Is there a gap in a qutrit chain with the moves 01 ↔ 10, 11 ↔ 20 and 12 ↔ 21?

Each site of an infinite chain has the states |0⟩, |1⟩, |2⟩, and H = Σhᵢ, where hᵢ acts on 2 consecutive sites as P₁ + P₂ + P₃, with orthogonal projectors on
P₁: |01⟩ + 3|10⟩
P₂: 2|11⟩ − |20⟩
P₃: 2|12⟩ − 3|21⟩
Bound Δ, the infimum of the positive spectrum over all finite defects and domain walls between zero-energy states.

All bounds are rounded outwards (lower ones down, upper ones up). The percentage width comes from the printed bounds.

The moves conserve the count N(1) + 2N(2). Up to period 3, the repeating patterns on which no term acts are 0 and 2.

Upper bounds. H maps a finite defect in such patterns only to other shapes and positions of it, and any positive level among these is at least Δ (z is the Bloch phase per step, tried at ±1). A search of hundreds of defects for low levels gave these examples:
- …000 1 000… only hops, in steps of 1. On it 10H = 10 + 3z + 3z⁻¹. At z = −1 this is 2/5.
- …222 1 222… only hops, in steps of 1. On it 13H = 13 − 6z − 6z⁻¹. At z = 1 this is 1/13.
- …222 0 222… reaches more than 1000 shapes. Keeping 3, 10, 40, 200, 1000 of them, always adding the narrowest neighbour (widths up to 3, 10, 40, 200, 1000), and minimizing ⟨H²⟩/⟨H⟩, which ignores zero modes, gives Δ ≤ 0.106, 0.0537, 0.0524, 0.0524, 0.0524, the last at z = 1.

On 3 sites, h₁+h₂ splits the strings on which it acts into connected classes:
001 010 100: [[1,3,0], [3,10,3], [0,3,9]]/10, eigenvalues 0, 7/10, 13/10
011 020 101 110 200: [[9,−4,3,0,0], [−4,2,0,0,0], [3,0,10,3,0], [0,0,3,17,−4], [0,0,0,−4,2]]/10, characteristic polynomial x(2500x⁴ − 10000x³ + 12775x² − 5550x + 419), eigenvalues 0, 0.0946, 0.735, 1.27, 1.91
012 021 102: [[53,−60,39], [−60,90,0], [39,0,117]]/130, characteristic polynomial x(65x² − 130x + 63), eigenvalues 0, (65 − √130)/65, (65 + √130)/65
111 120 201 210: [[208,−52,−52,0], [−52,66,0,−60], [−52,0,39,39], [0,−60,39,207]]/130, characteristic polynomial (65x² − 130x + 27)(25x² − 50x + 6), eigenvalues (5 − √19)/5, (65 − √2470)/65, (65 + √2470)/65, (5 + √19)/5
112 121 202 211 220: [[72,−30,−26,0,0], [−30,65,0,−30,0], [−26,0,13,0,0], [0,−30,0,97,−26], [0,0,0,−26,13]]/65, characteristic polynomial x(4225x⁴ − 16900x³ + 21070x² − 8340x + 521), eigenvalues 0, 0.0763, 0.600, 1.40, 1.92
122 212 221: [[4,−6,0], [−6,13,−6], [0,−6,9]]/13, eigenvalues 0, 7/13, 19/13

Lower bounds. Let εₘ be the least nonzero level of m consecutive terms with open ends. Terms more than 1 apart commute, so their products are ≥ 0, and ‖h‖ ≤ 1. Squaring the block and adding its translates, as Knabe did, then gives Δ ≥ (mεₘ − 1)/(m − 1), which no length below makes positive. More flexibly, a semidefinite program makes Σᵢⱼhᵢhⱼ/(m − |i − j|) − γΣhᵢ/m + Y⊗1 − 1⊗Y ≥ 0 on the block, where Y acts on the excited states of m − 1 terms, within each class of strings that they connect. Over all translates Y cancels and only distant products are missing, so H² ≥ γH and Δ ≥ γ.
m | largest matrix | εₘ ≥ | in the class of | unknowns in Y | γ | seconds
2 | 5 | 0.0762 | 112 | 3 | fails (≈ −0.78) | 0.02
3 | 12 | 0.0492 | 1111 | 39 | fails (≈ −0.093) | 0.04
4 | 30 | 0.0475 | 11112 | 333 | 0.0107 | 0.2
5 | 76 | 0.0465 | 111122 | 2550 | 0.0334 | 6
6 | 196 | 0.0460 | 1111222 | – | not run | 0.2

What mattered at m = 4. Each version of that inequality is limited by a worst block state (uncertified), whose products at distance 0, 1, … add up to about the best γ, in units of its energy. With Y = 0 it has 17, 37, 33, 13% of its energy on successive terms, whereas Y forces equal shares.
version | % of its energy in the leading parts of h | products by distance | γ
Y = 0 | P₃: 75, P₂: 25 | 1.000, −1.256, ≈0, ≈0 | none
no products beyond distance 1 | P₂: 35, P₃: 35, P₁: 30 | 1.000, −1.297 | none
full | P₃: 66, P₂: 30, P₁: 4 | 1.0000, −1.0227, 0.0310, 0.0024 | 0.0107

So 0.0334 ≤ Δ ≤ 0.0524, a width of 36% of the upper bound.